Testing a local energy checked on a grid for an octic potential in four dimensions

(a) A particle in four dimensions has H = −∇² + V with V = r⁸ + 9r⁶ − r²/4 (ħ²/2m = 1). E₀ is its lowest energy with angular momentum ℓ = 2. Writing ψ = r²Yf(r), with Y a spherical harmonic, makes f a radial function in 8 dimensions, with ∇²f = f″ + 7f′/r and weight r⁷. Let C be the least value of Hξ/ξ at r = 1, 2 and 3, where ξ > 0 stands for f and has −ξ′/ξ = 8r² − 5/r. Prove or refute the claim E₀ ≥ C.
(b) As in (a), with V = r⁸ + 9r⁶ − r²/2.
(c) As in (a), with V = r⁸ + 9r⁶ − 9r² and −ξ′/ξ = 7r³/2.

Bounds are rounded outwards (lower ones down, upper ones up). Gaps and percentages come from the rounded numbers as printed.

(a) The local energy is r⁸ + 9r⁶ − r²/4 + (72r − 30/r²) − (64r⁴ − 80r + 25/r²) = r⁸ + 9r⁶ − 64r⁴ − r²/4 + 152r − 55/r², with the values
  r = 1: 1 + 9 − 64 − 1/4 + 152 − 55 = 171/4
  r = 2: 256 + 576 − 1024 − 1 + 304 − 55/4 = 389/4
  r = 3: 6561 + 6561 − 5184 − 9/4 + 456 − 55/9 = 301883/36
so C = 171/4 = 42.75. But at r = 1/2 it is 1/256 + 9/64 − 4 − 1/16 + 76 − 220 = −37867/256, which is lower, so Barta's inequality with ξ does not give C.

The state f = e^(−ar²/2) has ⟨rⁿ⁺²⟩/⟨rⁿ⟩ = (n + 8)/(2a), and kinetic energy 4a. So ⟨H⟩ = 4a + 840/a⁴ + 1080/a³ − 1/a, which has a minimum near a = 5.56, and a = 6 gives E₀ ≤ 24 + 35/54 + 5 − 1/6 = 796/27 < 29.49. That is less than C, so the claim is false.

A valid lower bound. For real W(r), integrating ‖f′ + Wf‖² by parts gives H = A†A + U, with A = d/dr + W and U = V + div W − W², where div W = W′ + 7W/r (it is enough to treat f that vanish near r = 0). As A†A ≥ 0, E₀ ≥ inf U, and a number lies under U if the difference can be written with no negative term. With W = br² + a/r, U = r⁸ + 9r⁶ − b²r⁴ − r²/4 + (9b − 2ab)r + (6a − a²)/r², and inf U is largest near a = 0.436 and b = 4.92. For W = 49r²/10 + 9/(20r),
  div W = 441r/10 + 27/(10r²) and W² = 2401r⁴/100 + 441r/100 + 81/(400r²)
  U = r⁸ + 9r⁶ − 2401r⁴/100 − r²/4 + 3969r/100 + 999/(400r²)
  r²(U − 279/10) = r¹⁰ + 9r⁸ − 2401r⁶/100 − r⁴/4 + 3969r³/100 − 279r²/10 + 999/400 = (r − 1)²[(r − 3/5)²(r⁶ + 16r⁵/5 + 1237r⁴/80 + 1373r³/36 + 379r²/8 + 37r + 111/16) + 2743r⁵/2250 + 557r⁴/750] + 7r⁸/400 + r⁷/100 ≥ 0
so E₀ ≥ 279/10 = 27.9.

So 27.90 ≤ E₀ ≤ 29.49, a gap of 5.6% of the height above the bottom of the well (28.5). Numerically (uncertified) E₀ ≈ 28.454. On the same scale the lower bound misses it by 1.9%, and the upper by 3.6%. C = 42.75 lies above the numerical E₀ by 50% of that scale.

(b) The local energy is r⁸ + 9r⁶ − r²/2 + (72r − 30/r²) − (64r⁴ − 80r + 25/r²) = r⁸ + 9r⁶ − 64r⁴ − r²/2 + 152r − 55/r², with the values
  r = 1: 1 + 9 − 64 − 1/2 + 152 − 55 = 85/2
  r = 2: 256 + 576 − 1024 − 2 + 304 − 55/4 = 385/4
  r = 3: 6561 + 6561 − 5184 − 9/2 + 456 − 55/9 = 150901/18
so C = 85/2 = 42.5. But at r = 1/2 it is 1/256 + 9/64 − 4 − 1/8 + 76 − 220 = −37883/256, which is lower, so Barta's inequality with ξ does not give C.

The state f = e^(−ar²/2) has ⟨rⁿ⁺²⟩/⟨rⁿ⟩ = (n + 8)/(2a), and kinetic energy 4a. So ⟨H⟩ = 4a + 840/a⁴ + 1080/a³ − 2/a, which has a minimum near a = 5.55, and a = 6 gives E₀ ≤ 24 + 35/54 + 5 − 1/3 = 1583/54 < 29.4. That is less than C, so the claim is false.

A valid lower bound. With W = ar, U = r⁸ + 9r⁶ − (a² + 1/2)r² + 8a, and inf U is largest near a = 4.67. For W = 5r,
  div W = 40 and W² = 25r²
  U = r⁸ + 9r⁶ − 51r²/2 + 40
  U − 24 = r⁸ + 9r⁶ − 51r²/2 + 16 = r²(r² − 1)²(r² + 11) + 21(r² − 73/84)² + 47/336 ≥ 0
so E₀ ≥ 24.

So 24.0 ≤ E₀ ≤ 29.4, a gap of 19% of the height above the bottom of the well (28.3). Numerically (uncertified) E₀ ≈ 28.26. On the same scale the lower bound misses it by 15%, and the upper by 4.0%. C = 42.5 lies above the numerical E₀ by 50% of that scale.

(c) The local energy is r⁸ + 9r⁶ − 9r² + 35r² − 49r⁶/4 = r⁸ − 13r⁶/4 + 26r², with the values
  r = 1: 1 − 13/4 + 26 = 95/4
  r = 2: 256 − 208 + 104 = 152
  r = 3: 6561 − 9477/4 + 234 = 17703/4
so C = 95/4 = 23.75. But as r → 0 it tends to 0, which is lower, so Barta's inequality with ξ does not give C.

The state f = e^(−ar²/2) has ⟨rⁿ⁺²⟩/⟨rⁿ⟩ = (n + 8)/(2a), and kinetic energy 4a. So ⟨H⟩ = 4a + 840/a⁴ + 1080/a³ − 36/a, which has a minimum near a = 5.20, and a = 5 gives E₀ ≤ 20 + 168/125 + 216/25 − 36/5 = 2848/125 < 22.79. That is less than C, so the claim is false.

A valid lower bound. With W = ar, U = r⁸ + 9r⁶ − (a² + 9)r² + 8a, and inf U is largest near a = 4.26. For W = 4r,
  div W = 32 and W² = 16r²
  U = r⁸ + 9r⁶ − 25r² + 32
  U − 33/2 = r⁸ + 9r⁶ − 25r² + 31/2 = (r² − 1)²(r⁴ + 11r² + 3) + 18(r² − 5/6)² ≥ 0
so E₀ ≥ 33/2 = 16.5.

So 16.50 ≤ E₀ ≤ 22.79, a gap of 25% of the height above the bottom of the well (24.9). Numerically (uncertified) E₀ ≈ 21.540. On the same scale the lower bound misses it by 20%, and the upper by 5.0%. C = 23.75 lies above the numerical E₀ by 8.9% of that scale.